Temple and Schur bounds for Mn₃Cu₂ as a 5-site fragment of the square lattice

Sites 1, 5 are Cu²⁺ (s = 1/2); sites 2, 3, 4 are Mn²⁺ (s = 5/2). H = Σ J Sᵢ·Sⱼ over 5 bonds (model values, cm⁻¹):
J = 40 on 1–2
J = 30 on 1–4, 4–5
J = 26 on 2–5
J = 3 on 2–3
Bound E(S), the lowest energy of total spin S, and find the ground state's spin.

Bounds are rounded outwards (lower ones down, upper ones up), and the squared elements w and the terms of Schur's sum are rounded up. Errors and differences come from the printed numbers.

With S(…) summing spins, H is H₀ = 30 S(1,5)·S(2,4) plus V = 10 S₁·S₂ + 3 S₂·S₃ − 4 S₂·S₅. If S(1,5), S(2,4) and S(1,2,4,5) have spins a, b and c, H₀ has Kambe's levels ε = −15 a(a+1) − 15 b(b+1) + 15 c(c+1). Piece by piece,
  3 S₂·S(1,3) ≥ −3×(5/2)×(3 + 1) = −30
  7 S₁·S₂ ≥ −7×(1/2)×(5/2 + 1) = −12.25
  −4 S₂·S₅ ≥ −4×(5/2)×(1/2) = −5
Pairs in several pieces get their full J: 7 + 3 = 10 on 1–2. So V ≥ −30 − 12.25 − 5 = −47.25.

By Weyl, a sector's nth level is at least its nth ε − 47.25; ρ is this bound for n = 2. Its first Kambe state has ⟨H⟩ = η ≥ E, where each bond of V adds J × projection factors × the dot product of the groups it joins. V's squared elements w to other states follow from 6j symbols, and only nonzero ones are listed. Temple gives E ≥ η − Σw/(ρ − η) if η < ρ. The Schur complement gives E ≥ L if L < ρ and Σ w/(ε − 47.25 − L) ≤ η − L.

S = 3/2, 16 multiplets: (a, b, c) = (1, 5, 4) at ε = −180, (1, 4, 3) at −150, (1, 3, 2) at −120, (1, 2, 1) at −90, …
  η = −180 + 10×(1/2)×(1/2)×(−6) + 3×(3/5)×(−25/2) − 4×(1/2)×(1/2)×(−6) = −211.5, and ρ = −197.25.
  To (1, 4, 3) at −150: w = 3²×275/192 < 12.8907
  To (1, 4, 4) at −30: w = (4×10 − 5×3 − 4×4)²×11/576 < 1.54688
  To (0, 4, 4) at 0: w = (10 + 4)²×55/144 < 74.8612
  Temple: E ≥ −211.5 − 89.29878/14.25 ≥ −217.767.
  Schur: L = −212.793 works, as 12.8907/15.543 + 1.54688/135.543 + 74.8612/165.543 ≤ 0.829358 + 0.011413 + 0.452217 = 1.292988 ≤ 1.293.

S = 5/2, 21 multiplets: (a, b, c) = (1, 5, 4) at ε = −180, (1, 4, 3) at −150, (1, 3, 2) at −120, (1, 2, 1) at −90, …
  η = −180 + 10×(1/2)×(1/2)×(−6) + 3×(3/5)×(−10) − 4×(1/2)×(1/2)×(−6) = −207, and ρ = −197.25.
  To (1, 4, 3) at −150: w = 3²×275/81 < 30.56
  To (1, 4, 4) at −30: w = (10 − 3 − 4)²×11/36 = 2.75
  To (1, 5, 5) at −30: w = 3²×3/8 = 3.375
  To (0, 4, 4) at 0: w = (10 + 4)²×55/144 < 74.87
  To (1, 4, 5) at 120: w = 3²×1/1296 < 0.006945
  Temple: E ≥ −207 − 111.561945/9.75 ≥ −218.443.
  Schur: L = −209.919 works, as 30.56/12.669 + 2.75/132.669 + 3.375/132.669 + 74.87/162.669 + 0.006945/282.669 ≤ 2.4122 + 0.0208 + 0.0255 + 0.4603 + 0.0001 = 2.9189 ≤ 2.919.

S = 7/2, 20 multiplets: (a, b, c) = (1, 5, 4) at ε = −180, (1, 4, 3) at −150, (1, 3, 2) at −120, (1, 2, 1) at −90, …
  η = −180 + 10×(1/2)×(1/2)×(−6) + 3×(3/5)×(−13/2) − 4×(1/2)×(1/2)×(−6) = −200.7, and ρ = −197.25.
  To (1, 4, 3) at −150: w = 3²×3025/576 < 47.266
  To (1, 4, 4) at −30: w = (20×10 − 13×3 − 20×4)²×11/14400 < 5.0119
  To (1, 5, 5) at −30: w = 3²×216/275 < 7.0691
  To (0, 4, 4) at 0: w = (10 + 4)²×55/144 < 74.862
  To (1, 4, 5) at 120: w = 3²×4/2475 < 0.014546
  Temple: E ≥ −200.7 − 134.223546/3.45 ≥ −239.606, worse than Weyl's −227.25.
  Schur: L = −206.419 works, as 47.266/9.169 + 5.0119/129.169 + 7.0691/129.169 + 74.862/159.169 + 0.014546/279.169 ≤ 5.15498 + 0.03881 + 0.05473 + 0.47034 + 0.00006 = 5.71892 ≤ 5.719.

S = 9/2, 16 multiplets: (a, b, c) = (1, 5, 4) at ε = −180, (1, 4, 3) at −150, (1, 3, 2) at −120, (1, 2, 2) at −30, …
  η = −180 + 10×(1/2)×(1/2)×(−6) + 3×(3/5)×(−2) − 4×(1/2)×(1/2)×(−6) = −192.6, and ρ = −197.25.
  To (1, 4, 3) at −150: w = 3²×55/9 = 55
  To (1, 4, 4) at −30: w = (5×10 − 3 − 5×4)²×11/900 = 8.91
  To (1, 5, 5) at −30: w = 3²×2457/2200 < 10.06
  To (0, 4, 4) at 0: w = (10 + 4)²×55/144 < 74.87
  To (1, 4, 5) at 120: w = 3²×91/39600 < 0.02069
  Temple fails, as η ≥ ρ.
  Schur: L = −202.925 works, as 55/5.675 + 8.91/125.675 + 10.06/125.675 + 74.87/155.675 + 0.02069/275.675 ≤ 9.6917 + 0.0709 + 0.0801 + 0.481 + 0.0001 = 10.3238 ≤ 10.325.

Diagonalization certifies −212.23670 ≤ E(3/2) ≤ −212.23669. Errors from that upper end, relative to η − E ≈ −211.5 + 212.23669 = 0.73669, with Schur and Ritz keeping the lowest Kambe states exactly:
  Weyl: ≥ −227.25 (2038%)
  Temple: ≥ −217.767 (751%)
  1 state: ≥ −212.793 (76%), ≤ −211.5 (100%)
  2 states: ≥ −212.316 (11%), ≤ −211.835 (55%)
  3 states: ≥ −212.313 (10%), ≤ −211.840 (54%)
  8 states: ≥ −212.300 (8.6%), ≤ −211.852 (52%)
  13 states: ≥ −212.23681 (0.016%), ≤ −212.23591 (0.11%)
Second-order perturbation theory, −211.5 − 12.8907/30 − 1.54688/150 − 74.8612/180 ≈ −212.356, is too low by 16% of η − E.

For other spins Weyl gives E(11/2) ≥ −227.25 from (1, 5, 4), E(13/2) ≥ −227.25 from (1, 5, 4), E(1/2) ≥ −197.25 from (1, 4, 3), and no less for the rest. Schur improves that to E(11/2) ≥ −199.886 and E(13/2) ≥ −171.95. So S = 3/2 is lowest, by between −209.919 + 212.23669 = 2.31769 and −207 + 212.2367 = 5.2367 cm⁻¹.